Local energies for the spin-1/2 XXZ model on a graph of six sites and seven bonds

The bonds ⟨ij⟩ are 1–2, 2–3, 3–4, 3–5, 3–6, 4–6, 5–6. H = Σ J [Δ SᵢᶻSⱼᶻ − SᵢˣSⱼˣ − SᵢʸSⱼʸ], in the sector whose total Sᶻ is N below its maximum. Enclose the lowest eigenvalue E₀ for
  (a) N = 3; J = 4; Δ = 1
  (b) N = 3; J = 4; Δ = −2
  (c) N = 3; J = 8 on 3–4, 3–5 and 4 elsewhere; Δ = 1

Bounds are rounded outwards (lower ones down, upper ones up). Percentages come from the rounded numbers as printed.

(a) No off-diagonal element is positive, so by Perron–Frobenius some ground state is nonnegative and has every symmetry. Up to the site permutation (4 5), and flipping all spins, the amplitudes (with their weights) are ψ₁ on ↓↓↓↑↑↑ (2), ψ₂ on ↓↓↑↓↑↑ (4), ψ₃ on ↓↓↑↑↑↓ (2), ψ₄ on ↓↑↓↓↑↑ (4), ψ₅ on ↓↑↓↑↑↓ (2), ψ₆ on ↓↑↑↓↓↑ (2), ψ₇ on ↓↑↑↓↑↓ (4). The weight w counts the configurations that share an amplitude. H is symmetric for the squared norm Σ wψ², and ⟨H⟩ = Σ wψ(Hψ)/Σ wψ². On the amplitudes, H acts as
  (Hψ)₁ = ψ₁ − 4ψ₂ − 2ψ₃
  (Hψ)₂ = −2ψ₁ + ψ₂ − 2ψ₃ − 2ψ₄
  (Hψ)₃ = −2ψ₁ − 4ψ₂ − ψ₃ − 2ψ₅
  (Hψ)₄ = −2ψ₂ − 3ψ₄ − 2ψ₅ − 2ψ₆ − 4ψ₇
  (Hψ)₅ = −2ψ₃ − 4ψ₄ − 5ψ₅ − 2ψ₆ − 4ψ₇
  (Hψ)₆ = −4ψ₄ − 2ψ₅ − 3ψ₆ − 4ψ₇
  (Hψ)₇ = −4ψ₄ − 2ψ₅ − 2ψ₆ − ψ₇
The row sums are −5, −5, −9, −13, −17, −13, −9, so E₀ ≥ −17 (Gershgorin).

For any positive ψ, the lowest level is a weighted average of the entry-by-entry ratios Hψ/ψ, as the overlap of ψ with that nonnegative ground state shows. So the least ratio is a lower bound (Barta), while ⟨H⟩ is an upper bound. ψ = (1, 1, 2, 4, 5, 4, 3) gives Hψ = (−7, −13, −18, −44, −65, −50, −37), with ratios of about −7, −13, −9, −11, −13, −12.5, −12.33. The least gives E₀ ≥ −13, and ⟨H⟩ = (−14 − 52 − 72 − 704 − 650 − 400 − 444)/(2 + 4 + 8 + 64 + 50 + 32 + 36) = −584/49 ≤ −11.9183.

ψ = (2, 3, 5, 12, 18, 14, 10) gives Hψ = (−20, −35, −57, −146, −216, −166, −122), with ratios of about −10, −11.67, −11.4, −12.17, −12, −11.86, −12.2. The least gives E₀ ≥ −61/5 = −12.2, and ⟨H⟩ = (−80 − 420 − 570 − 7008 − 7776 − 4648 − 4880)/(8 + 36 + 50 + 576 + 648 + 392 + 400) ≤ −12.0293.

ψ = (8, 13, 21, 55, 81, 63, 46) gives Hψ = (−86, −155, −251, −663, −977, −755, −554), with ratios of about −10.75, −11.92, −11.95, −12.05, −12.06, −11.98, −12.04. The least gives E₀ ≥ −977/81 ≥ −12.0618, and ⟨H⟩ = (−1376 − 8060 − 10542 − 145860 − 158274 − 95130 − 101936)/(128 + 676 + 882 + 12100 + 13122 + 7938 + 8464) ≤ −12.0336.

Hence −12.0618 ≤ E₀ ≤ −12.0336, a gap of 0.40% of the trial energy's depth below the best unsymmetrized configuration (at −5). Numerically (uncertified) E₀ ≈ −12.0343, so the lower bound has 98% of the slack.

(b) Now
  (Hψ)₁ = −2ψ₁ − 4ψ₂ − 2ψ₃
  (Hψ)₂ = −2ψ₁ − 2ψ₂ − 2ψ₃ − 2ψ₄
  (Hψ)₃ = −2ψ₁ − 4ψ₂ + 2ψ₃ − 2ψ₅
  (Hψ)₄ = −2ψ₂ + 6ψ₄ − 2ψ₅ − 2ψ₆ − 4ψ₇
  (Hψ)₅ = −2ψ₃ − 4ψ₄ + 10ψ₅ − 2ψ₆ − 4ψ₇
  (Hψ)₆ = −4ψ₄ − 2ψ₅ + 6ψ₆ − 4ψ₇
  (Hψ)₇ = −4ψ₄ − 2ψ₅ − 2ψ₆ + 2ψ₇
The row sums are −8, −8, −6, −4, −2, −4, −6, so E₀ ≥ −8.

ψ = (6, 5, 4, 2, 2, 2, 2) gives Hψ = (−40, −34, −28, −14, −8, −8, −12), with ratios of about −6.67, −6.8, −7, −7, −4, −4, −6. The least gives E₀ ≥ −7, and ⟨H⟩ = (−480 − 680 − 224 − 112 − 32 − 32 − 96)/(72 + 100 + 32 + 16 + 8 + 8 + 16) = −46/7 ≤ −6.5714.

ψ = (19, 16, 13, 6, 5, 5, 5) gives Hψ = (−128, −108, −86, −36, −30, −24, −34), with ratios of about −6.74, −6.75, −6.62, −6, −6, −4.8, −6.8. The least gives E₀ ≥ −34/5 = −6.8, and ⟨H⟩ = (−4864 − 6912 − 2236 − 864 − 300 − 240 − 680)/(722 + 1024 + 338 + 144 + 50 + 50 + 100) = −4024/607 ≤ −6.6293.

ψ = (89, 74, 60, 24, 20, 18, 20) gives Hψ = (−594, −494, −394, −160, −132, −108, −132), with ratios of about −6.67, −6.68, −6.57, −6.67, −6.6, −6, −6.6. The least gives E₀ ≥ −247/37 ≥ −6.6757, and ⟨H⟩ = (−105732 − 146224 − 47280 − 15360 − 5280 − 3888 − 10560)/(15842 + 21904 + 7200 + 2304 + 800 + 648 + 1600) = −2014/303 ≤ −6.6468.

Hence −6.6757 ≤ E₀ ≤ −6.6468, a gap of 0.62% of the trial energy's depth below the best unsymmetrized configuration (at −2). Numerically E₀ ≈ −6.6478, so the lower bound has 97% of the slack.

(c) Now
  (Hψ)₁ = −ψ₁ − 8ψ₂ − 2ψ₃
  (Hψ)₂ = −4ψ₁ + ψ₂ − 2ψ₃ − 2ψ₄
  (Hψ)₃ = −2ψ₁ − 4ψ₂ + ψ₃ − 2ψ₅
  (Hψ)₄ = −2ψ₂ − 3ψ₄ − 2ψ₅ − 4ψ₆ − 4ψ₇
  (Hψ)₅ = −2ψ₃ − 4ψ₄ − 7ψ₅ − 2ψ₆ − 8ψ₇
  (Hψ)₆ = −8ψ₄ − 2ψ₅ − 5ψ₆ − 4ψ₇
  (Hψ)₇ = −4ψ₄ − 4ψ₅ − 2ψ₆ − ψ₇
The row sums are −11, −7, −7, −15, −23, −19, −11, so E₀ ≥ −23.

ψ = (1, 1, 1, 3, 5, 4, 3) gives Hψ = (−11, −11, −15, −49, −81, −66, −43), with ratios of about −11, −11, −15, −16.33, −16.2, −16.5, −14.33. The least gives E₀ ≥ −33/2 = −16.5, and ⟨H⟩ = (−22 − 44 − 30 − 588 − 810 − 528 − 516)/(2 + 4 + 2 + 36 + 50 + 32 + 36) = −47/3 ≤ −15.6666.

ψ = (3, 3, 4, 11, 18, 15, 10) gives Hψ = (−35, −39, −50, −175, −288, −239, −156), with ratios of about −11.67, −13, −12.5, −15.91, −16, −15.93, −15.6. The least gives E₀ ≥ −16, and ⟨H⟩ = (−210 − 468 − 400 − 7700 − 10368 − 7170 − 6240)/(18 + 36 + 32 + 484 + 648 + 450 + 400) = −8139/517 ≤ −15.7427.

ψ = (6, 8, 11, 40, 66, 55, 36) gives Hψ = (−92, −118, −165, −632, −1042, −871, −570), with ratios of about −15.33, −14.75, −15, −15.8, −15.79, −15.84, −15.83. The least gives E₀ ≥ −871/55 ≥ −15.8364, and ⟨H⟩ = (−1104 − 3776 − 3630 − 101120 − 137544 − 95810 − 82080)/(72 + 256 + 242 + 6400 + 8712 + 6050 + 5184) ≤ −15.7922.

Hence −15.8364 ≤ E₀ ≤ −15.7922, a gap of 0.50% of the trial energy's depth below the best unsymmetrized configuration (at −7). Numerically E₀ ≈ −15.7939, so the lower bound has 96% of the slack.